Certified correlations of the spin-½ Heisenberg bond-alternating diamond chain

Each cell n ∈ ℤ has spins aₙ, bₙ and cₙ of length ½ (ħ = 1), and

H = Σₙ [aₙ·bₙ + aₙ·cₙ + 0.5 (bₙ·aₙ₊₁ + cₙ·aₙ₊₁) + 0.25 bₙ·cₙ].

Bound the mean of O = aₙ·bₙ, averaged over n, in every ground state, and then other correlations.

Bounds, including those on probabilities, are rounded outwards (lower ones down, upper ones up). Widths and probabilities come from the printed bounds.

The spectrum of O runs from −0.75 to 0.25. A matrix-product state of bond dimension χ = 32 has energy at most U = −1.08473 per cell. A ground state of H is a trial state for H + tΣₙO, so if that operator's energy is at least L(t), then t⟨O⟩ ≥ L(t) − U.

For t = 0.5, that operator is the sum of the translates of

K = 1.5 a₂·b₂ + a₂·c₂ + 0.5 b₁·a₂ + 0.5 c₁·a₂ + 0.147 b₁·c₁ + 0.103 b₂·c₂.

The sectors of K begin at −1.37401 for total spin ½, −1.37375 for 3/2 and 0.9375 for 5/2. So ⟨O⟩ ≥ (−1.375 + 1.08473)/0.5 ≥ −0.581.

For t = −0.5, take

K = 0.5 a₂·b₂ + a₂·c₂ + 0.5 b₁·a₂ + 0.5 c₁·a₂ + 0.175 b₁·c₁ + 0.075 b₂·c₂.

The sectors of K begin at −0.926 for total spin ½, −0.92703 for 3/2 and 0.6875 for 5/2. So ⟨O⟩ ≤ (−0.928 + 1.08473)/(−0.5) ≤ −0.313.

Averaged over translations, any state's density matrix on the consecutive sites b₁, c₁, a₂, b₂, c₂, a₃, b₃, c₃, a₄, b₄, c₄ (written b₁…c₄) has equal marginals on its first and last eight spins. Minimizing the energy over all such matrices, at round values of t picked with hindsight from the optimization below, gives:

t | L(t) | ⟨O⟩
−0.1 | −1.0416 | ≤ −0.431
−0.05 | −1.0631 | ≤ −0.432
−0.02 | −1.07634 | ≤ −0.419
0.02 | −1.09452 | ≥ −0.490
0.05 | −1.1085 | ≥ −0.476
0.1 | −1.1324 | ≥ −0.477

With t optimized for each side, and shown rounded, the interval closes as follows. Each row rests on separate certificates, which are not printed. At infinite t, H drops out, which leaves a bound on O alone, such as an end of its spectrum. Widths are fractions of the operator's spectral range.

best cluster tried of each length, by L(0) | L(0) | best t (lower, upper) | ⟨O⟩ | width | time
a₁…a₂ | −1.438 | ∞, −1.36 | −0.75 to 0.031 | 78% | 0.05 s
b₁…c₂ | −1.113 | 0.50, −0.3935 | −0.579 to −0.320 | 26% | 0.04 s
a₁…c₂ | −1.109 | 0.45, −0.364 | −0.565 to −0.325 | 24% | 0.05 s
b₁…b₃ | −1.098 | 0.308, −0.263 | −0.536 to −0.355 | 18% | 0.07 s
b₁…c₃ | −1.0906 | 0.20, −0.186 | −0.510 to −0.389 | 12% | 0.1 s
a₁…c₃ | −1.0882 | 0.153, −0.142 | −0.499 to −0.406 | 9.3% | 0.2 s
a₁…a₄ | −1.08573 | 0.080, −0.077 | −0.480 to −0.428 | 5.2% | 0.8 s
b₁…c₄ | −1.08537 | 0.064, −0.062 | −0.475 to −0.434 | 4.1% | 4 s

Without any U, b₁…c₄ allows −0.75 to 0.25; with U = −0.687 (χ = 1), −0.75 to 0.159; with U = −1.051 (χ = 2), −0.592 to −0.299; with U = −1.08453 (χ = 4), −0.478 to −0.431.

The same method bounds other means. The last two columns, from the density matrix that gives L(0) and from the trial state, are uncertified.

operator | spectral range | proved on b₁…c₄ | width | at L(0) | trial state
aₙ·bₙ | 1 | −0.475 to −0.434 | 4.1% | −0.455 | −0.455
bₙ·aₙ₊₁ | 1 | −0.258 to −0.219 | 3.9% | −0.239 | −0.237
bₙ·cₙ | 1 | 0.2488 to 0.25 | 0.12% | 0.2500 | 0.2500
cₙ·bₙ₊₁ | 1 | 0.188 to 0.205 | 1.7% | 0.196 | 0.195
aₙ·aₙ₊₁ | 1 | 0.140 to 0.162 | 2.2% | 0.152 | 0.149
aₙ·bₙ₊₁ | 1 | −0.166 to −0.132 | 3.4% | −0.149 | −0.146
cₙ·aₙ₊₂ | 1 | −0.149 to −0.109 | 4.0% | −0.131 | −0.122
cₙ·bₙ₊₂ | 1 | 0.148 to 0.178 | 3.0% | 0.167 | 0.157
aₙ·aₙ₊₂ | 1 | 0.069 to 0.118 | 4.9% | 0.101 | 0.086

These averages over n have consequences. The spins aₙ and bₙ are entangled for at least some n, as −0.434 < −0.25, the limit for separable states, and form a singlet with mean probability 68.4 to 72.5%. The term 0.25 bₙ·cₙ has a positive mean energy, at least 0.062.